Magnetization curves of an Ising model on the triangular lattice, with J₁, J₂ and J₃

The infinite triangular lattice consists of the integer points (x, y), with metric R² = x² + xy + y². Each site has a spin σ = ±1, and H = Σ J σᵢσⱼ, counting each pair once, with couplings labelled by symmetry class.

class | R² | example | pairs per site
1 | 1 | (0,0) to (1,0) | 3
2 | 3 | (0,0) to (1,1) | 3
3 | 4 | (0,0) to (2,0) | 3

Bound the least energy per site E₀ at each magnetization M from 0 to 1, for (J₁, J₂, J₃) = (6, 5, −3), (8, 2, 1), (10, 4, 1), (5, 2, 1), (12, 4, 3), (10, 3, 5), (20, −5, 1) and (6, 3, 1).

With spatial averages M = ⟨σ⟩ and C = ⟨σᵢσⱼ⟩, the energy per site is E = 3J₁C₁ + 3J₂C₂ + 3J₃C₃. An inequality that holds in every state of a small cluster can be averaged over all the cluster's symmetry images. That makes it a linear constraint on these moments in any configuration, periodic or not. Below, a, b, c, … are the values on a cluster's sites, in order, and brackets give the classes of their pairs. Coexisting domains of two structures attain the chord between their points (M, E). Kanamori's method proves a chord to be E₀ by writing E minus the chord as a sum of nonnegative terms.

For (6, 5, −3), E = 18C₁ + 15C₂ − 9C₃. A search of periodic cells suggests these structures, with moments (M, C₁, C₂, C₃):
I: σ = −1 only where y ≡ 0 mod 2 (2-site cell); (0, −1/3, −1/3, 1); E = −20
II: σ = −1 only at (0,0), with periods (2,0), (0,2) (4-site 2×2 cell); (1/2, 0, 0, 1); E = −9
III: σ = +1 everywhere; (1, 1, 1, 1); E = 24

On the centred triangle a (1,−1), b (−1,0), c (0,0), d (0,1) [ac, bc, cd in class 1; ab, ad, bd in 2], ⟨(a+b+c+d−1)²⟩ = 5 − 8M + 6C₁ + 6C₂ ≥ 1, as the sum is odd, so L₁ = 2 − 4M + 3C₁ + 3C₂ ≥ 0.
On the rhombus a (0,0), b (1,0), c (0,1), d (1,1) [ab, ac, bc, bd, cd in 1; ad in 2], ⟨(a+b+c+d−1)²⟩ = 5 − 8M + 10C₁ + 2C₂ ≥ 1, so L₂ = 2 − 4M + 5C₁ + C₂ ≥ 0.
Chord I–II is exact, as E − (22M − 20) = (19/4)L₁ + (3/4)L₂ + 9(1 − C₃) ≥ 0.
On (0,0), (1,1) [in class 2], L₃ = ⟨(1−a)(1−b)⟩ = 1 − 2M + C₂ ≥ 0.
On (0,0), (1,0) [in class 1], L₄ = ⟨(1−a)(1−b)⟩ = 1 − 2M + C₁ ≥ 0.
Chord II–III is exact, as E − (66M − 42) = 15L₃ + 18L₄ + 9(1 − C₃) ≥ 0.

So in a field, with energy E − hM, M = 0 for 0 < h < 22, M = 1/2 for 22 < h < 66 and M = 1 for h > 66. A linear program at fixed M also bounds E₀, starting from the range that the one-site moment leaves each term alone (Fréchet's inequalities). The table gives its bound at the M of I and II as larger clusters are admitted, and the worst gap there, relative to the 20 by which I beats a random arrangement with the same M, which has E = 0.

M | 0 | 1/2 | gap
each term alone (Fréchet) | −42 | −9 | 110%
plus L on ≤ 4 sites | −20 | −9 | 0

For (8, 2, 1), E = 24C₁ + 6C₂ + 3C₃. The candidates are:
I: M = 0, E = −7
IV: σ = −1 only where x − y ≡ 0, 2 mod 5 (5-site cell); (1/5, −1/3, 7/15, −1/15); E = −27/5
V: σ = −1 only where x − y ≡ 0 mod 3 (3-site √3×√3 cell); (1/3, −1/3, 1, −1/3); E = −3
II: M = 1/2, E = 3
VI: σ = −1 only where 2x − y ≡ 0 mod 7 (7-site √7×√7 cell); (5/7, 3/7, 3/7, 3/7); E = 99/7
III: M = 1, E = 33

On (0,0), (1,0), (0,1) [all pairs in class 1], (a+b+c)² ≥ 1 gives L₅ = 1 + 3C₁ ≥ 0.
On the centred hexagon a (1,0), b (2,0), c (0,1), d (1,1), e (2,1), f (0,2), g (1,2) [ab, ac, ad, bd, be, cd, cf, de, df, dg, eg, fg in 1; ae, af, bc, bg, cg, ef in 2; ag, bf, ce in 3], ⟨(a+b+c+2d+e+f+g−1)²⟩ = 11 − 16M + 36C₁ + 12C₂ + 6C₃ ≥ 1, so L₆ = 5 − 8M + 18C₁ + 6C₂ + 3C₃ ≥ 0.
Chord I–IV is exact, as E − (8M − 7) = 2L₅ + L₆ ≥ 0.
On a (0,0), b (1,0), c (2,0), d (0,1), e (1,1), f (0,2) [ab, ad, bc, bd, be, ce, de, df, ef in 1; ae, bf, cd in 2; ac, af, cf in 3], ⟨(a+b+c+d+e+f−1)²⟩ = 7 − 12M + 18C₁ + 6C₂ + 6C₃ ≥ 1, so L₇ = 1 − 2M + 3C₁ + C₂ + C₃ ≥ 0.
Chord IV–V is exact, as E − (18M − 9) = 3L₂ + 3L₇ ≥ 0.
On a (0,0), b (1,0), c (2,0), d (0,1), e (1,1) [ab, ad, bc, bd, be, ce, de in 1; ae, cd in 2; ac in 3], ⟨(a+b+c+d+e−2)²⟩ = 9 − 20M + 14C₁ + 4C₂ + 2C₃ ≥ 1, so L₈ = 4 − 10M + 7C₁ + 2C₂ + C₃ ≥ 0.
Chord V–II is exact, as E − (36M − 15) = 3L₄ + 3L₈ ≥ 0.
On the sites of L₆, ⟨(a+b+c+d+e+f+g−4)²⟩ = 23 − 56M + 24C₁ + 12C₂ + 6C₃ ≥ 1, so L₉ = 11 − 28M + 12C₁ + 6C₂ + 3C₃ ≥ 0.
Chord II–VI is exact, as E − (52M − 23) = 12L₄ + L₉ ≥ 0.
On (0,0), (2,0) [in class 3], L₁₀ = ⟨(1−a)(1−b)⟩ = 1 − 2M + C₃ ≥ 0.
Chord VI–III is exact, as E − (66M − 33) = 6L₃ + 24L₄ + 3L₁₀ ≥ 0.
So M = 0 for 0 < h < 8, M = 1/5 for 8 < h < 18, M = 1/3 for 18 < h < 36, M = 1/2 for 36 < h < 52, M = 5/7 for 52 < h < 66 and M = 1 for h > 66. At M = 0 the linear program's bound, with Fréchet's inequalities always kept, drops from −7 to −43/5 without L₅ and −9 without L₆. No other single L matters there.

For (10, 4, 1), E = 30C₁ + 12C₂ + 3C₃. The candidates are:
I: M = 0, E = −11
VII: σ = −1 only where 4x − y ≡ 0, 1, 3, 8 mod 10 (10-site cell); (1/5, −1/5, −1/5, 7/15); E = −7
VIII: σ = −1 only where 2x − y ≡ 0, 2 mod 6 (6-site cell); (1/3, −1/9, −1/9, 5/9); E = −3
II: M = 1/2, E = 3
VI: M = 5/7, E = 135/7
III: M = 1, E = 45

Chord I–VII is exact, as E − (20M − 11) = (3/2)L₁ + (3/2)L₂ + L₆ ≥ 0.
On the sites of L₆, ⟨(a+b+c+d+e+f+g−2)²⟩ = 11 − 28M + 24C₁ + 12C₂ + 6C₃ ≥ 1, so L₁₁ = 5 − 14M + 12C₁ + 6C₂ + 3C₃ ≥ 0.
Chord VII–VIII is exact, as E − (30M − 13) = L₁ + 3L₂ + L₁₁ ≥ 0.
On the sites of L₆, ⟨(a+b+c+2d+e+f+g−3)²⟩ = 19 − 48M + 36C₁ + 12C₂ + 6C₃ ≥ 1, so L₁₂ = 3 − 8M + 6C₁ + 2C₂ + C₃ ≥ 0.
Chord VIII–II is exact, as E − (36M − 15) = (3/2)L₁ + (3/2)L₂ + 3L₁₂ ≥ 0.
Chord II–VI is exact, as E − (76M − 35) = 6L₃ + 18L₄ + L₉ ≥ 0.
Chord VI–III is exact, as E − (90M − 45) = 12L₃ + 30L₄ + 3L₁₀ ≥ 0.
So M = 0 for 0 < h < 20, M = 1/5 for 20 < h < 30, M = 1/3 for 30 < h < 36, M = 1/2 for 36 < h < 76, M = 5/7 for 76 < h < 90 and M = 1 for h > 90. At M = 0 the linear program's bound drops from −11 to −37/3 without L₁ and −13 without L₆. No other single L matters there.

For (5, 2, 1), E = 15C₁ + 6C₂ + 3C₃. The candidates are:
I: M = 0, E = −4
IX: σ = −1 only where 2x − y ≡ 0, 1, 3 mod 7 (7-site √7×√7 cell); (1/7, −1/7, −1/7, −1/7); E = −24/7
X: σ = −1 only at (0,0), (3,0), (1,1), (0,2), (2,2), (2,3), with periods (4,0), (0,4) (16-site 4×4 cell); (1/4, −1/4, 1/4, 0); E = −9/4
XI: σ = −1 only where 2x − y ≡ 0, 3 mod 7 (7-site √7×√7 cell); (3/7, 1/21, 1/21, 1/21); E = 8/7
II: M = 1/2, E = 3
VI: M = 5/7, E = 72/7
III: M = 1, E = 24

On the sites of L₆, ⟨(a+b+c+d+e+f+g)²⟩ = 7 + 24C₁ + 12C₂ + 6C₃ ≥ 1, so L₁₃ = 1 + 4C₁ + 2C₂ + C₃ ≥ 0.
Chord I–IX is exact, as E − (4M − 4) = (1/2)L₆ + (3/2)L₁₃ ≥ 0.
Chord IX–X is exact, as E − (11M − 5) = (1/2)L₆ + (1/2)L₁₁ ≥ 0.
Chord X–XI is exact, as E − (19M − 7) = (1/2)L₁₁ + (3/2)L₁₂ ≥ 0.
Chord XI–II is exact, as E − (26M − 10) = (1/2)L₉ + (3/2)L₁₂ ≥ 0.
Chord II–VI is exact, as E − (34M − 14) = 3L₄ + L₉ ≥ 0.
Chord VI–III is exact, as E − (48M − 24) = 6L₃ + 15L₄ + 3L₁₀ ≥ 0.
So M = 0 for 0 < h < 4, M = 1/7 for 4 < h < 11, M = 1/4 for 11 < h < 19, M = 3/7 for 19 < h < 26, M = 1/2 for 26 < h < 34, M = 5/7 for 34 < h < 48 and M = 1 for h > 48. At M = 0 the linear program's bound drops from −4 to −5 without L₁₃. No other single L matters there.

For (12, 4, 3), E = 36C₁ + 12C₂ + 9C₃. The candidates are:
XII: σ = −1 only where x − y ≡ 0, 1 mod 4 (4-site cell); (0, −1/3, 1/3, −1/3); E = −11
X: M = 1/4, E = −6
V: M = 1/3, E = −3
XIII: σ = −1 only where x − y ≡ 0 mod 4 (4-site cell); (1/2, 0, 1/3, 1/3); E = 7
XIV: σ = −1 only where x − y ≡ 0 mod 5 (5-site cell); (3/5, 1/5, 7/15, 1/5); E = 73/5
VI: M = 5/7, E = 171/7
III: M = 1, E = 57

Chord XII–X is exact, as E − (20M − 11) = L₆ + 6L₇ ≥ 0.
Chord X–V is exact, as E − (36M − 15) = 6L₇ + 3L₁₂ ≥ 0.
On the sites of L₇, ⟨(a+b+c+d+e+f−3)²⟩ = 15 − 36M + 18C₁ + 6C₂ + 6C₃ ≥ 1, so L₁₄ = 7 − 18M + 9C₁ + 3C₂ + 3C₃ ≥ 0.
Chord V–XIII is exact, as E − (60M − 23) = 3L₁₂ + 2L₁₄ ≥ 0.
Chord XIII–XIV is exact, as E − (76M − 31) = 6L₄ + L₉ + 2L₁₄ ≥ 0.
Chord XIV–VI is exact, as E − (86M − 37) = 12L₄ + 2L₉ + 3L₁₀ ≥ 0.
Chord VI–III is exact, as E − (114M − 57) = 12L₃ + 36L₄ + 9L₁₀ ≥ 0.
So M = 0 for 0 < h < 20, M = 1/4 for 20 < h < 36, M = 1/3 for 36 < h < 60, M = 1/2 for 60 < h < 76, M = 3/5 for 76 < h < 86, M = 5/7 for 86 < h < 114 and M = 1 for h > 114. At M = 0 the linear program's bound drops from −11 to −13 without L₇. No other single L matters there.

For (10, 3, 5), E = 30C₁ + 9C₂ + 15C₃. The candidates are:
XII: M = 0, E = −12
V: M = 1/3, E = −6
XIV: M = 3/5, E = 66/5
VI: M = 5/7, E = 162/7
III: M = 1, E = 54

On (0,0), (2,0), (0,2) [all pairs in class 3], (a+b+c)² ≥ 1 gives L₁₅ = 1 + 3C₃ ≥ 0.
Chord XII–V is exact, as E − (18M − 12) = L₅ + 9L₇ + 2L₁₅ ≥ 0.
Chord V–XIV is exact, as E − (72M − 30) = 3L₄ + 6L₁₀ + 3L₁₄ ≥ 0.
Chord XIV–VI is exact, as E − (87M − 39) = 12L₄ + (3/2)L₉ + (21/2)L₁₀ ≥ 0.
Chord VI–III is exact, as E − (108M − 54) = 9L₃ + 30L₄ + 15L₁₀ ≥ 0.
So M = 0 for 0 < h < 18, M = 1/3 for 18 < h < 72, M = 3/5 for 72 < h < 87, M = 5/7 for 87 < h < 108 and M = 1 for h > 108. At M = 0 the linear program's bound drops from −12 to −38/3 without L₅ and −16 without L₁₅. No other single L matters there.

For (20, −5, 1), E = 60C₁ − 15C₂ + 3C₃. The candidates are:
XV: σ = +1 only where x − y ≡ 0 mod 3 (3-site √3×√3 cell); (−1/3, −1/3, 1, −1/3); E = −36
V: M = 1/3, E = −36
III: M = 1, E = 48

Chord XV–V is exact, as E + 36 = 20L₅ + L₁₅ + 15(1 − C₂) ≥ 0.
Chord V–III is exact, as E − (126M − 78) = 60L₄ + 3L₁₀ + 15(1 − C₂) ≥ 0.
So M = 1/3 for 0 < h < 126 and M = 1 for h > 126.

For (6, 3, 1), E = 18C₁ + 9C₂ + 3C₃. The candidates are:
I: M = 0, E = −6
XVI: σ = −1 only at (3,−1), (−1,0), (0,0), (2,0), (−1,1), (1,1), (0,2), (2,2), (−1,3), (1,3), (2,3), with periods (5,0), (0,5) (25-site 5×5 cell); (3/25, −13/75, −1/3, 9/25); E = −126/25
VII: M = 1/5, E = −4
VIII: M = 1/3, E = −4/3
XVII: σ = −1 only at (−1,0), (0,0), (2,0), (0,2), (2,2), (−1,3), (2,3), with periods (5,0), (0,5) (25-site 5×5 cell); (11/25, 1/25, −3/25, 13/25); E = 6/5
II: M = 1/2, E = 3
VI: M = 5/7, E = 90/7
III: M = 1, E = 30

Chord I–XVI is exact, as E − (8M − 6) = L₁ + (1/2)L₆ + (3/2)L₁₃ ≥ 0.
On a cluster of 19 sites, optimized weights (not listed), checked on all 2¹⁹ states, give L₁₆ = 23 − 36M + 57C₁ + 39C₂ + 13C₃ ≥ 0.
Chord XVI–VII is not proved: E − (13M − 503/75) = (62/75)L₁ + (83/150)L₆ + (41/150)L₁₁ + (1/25)L₁₆ ≥ 0 falls 8/75 short, at moments (11/75, −11/75, −73/225, 19/75) for which no structure was found.
Chord VII–VIII is exact, as E − (20M − 8) = (3/4)L₁ + (3/4)L₂ + L₁₁ ≥ 0.
Chord VIII–XVII is not proved: E − ((95/4)M − 261/28) = L₁ + (3/56)L₉ + (25/56)L₁₁ + (3/2)L₁₂ ≥ 0 falls 1/14 short, at moments (3/7, 1/21, −1/7, 3/7) for which no structure was found.
Chord XVII–II is exact, as E − (30M − 12) = L₁ + (1/2)L₉ + (3/2)L₁₂ ≥ 0.
Chord II–VI is exact, as E − (46M − 20) = 3L₃ + 6L₄ + L₉ ≥ 0.
Chord VI–III is exact, as E − (60M − 30) = 9L₃ + 18L₄ + 3L₁₀ ≥ 0.
So M = 0 for 0 < h < 8, M = 1/2 for 30 < h < 46, M = 5/7 for 46 < h < 60 and M = 1 for h > 60. This leaves out the structures next to an unproved chord. At M = 0 the linear program's bound drops from −6 to −108/17 without L₁₃. No other single L matters there.

The searches whose results were kept took 2 s.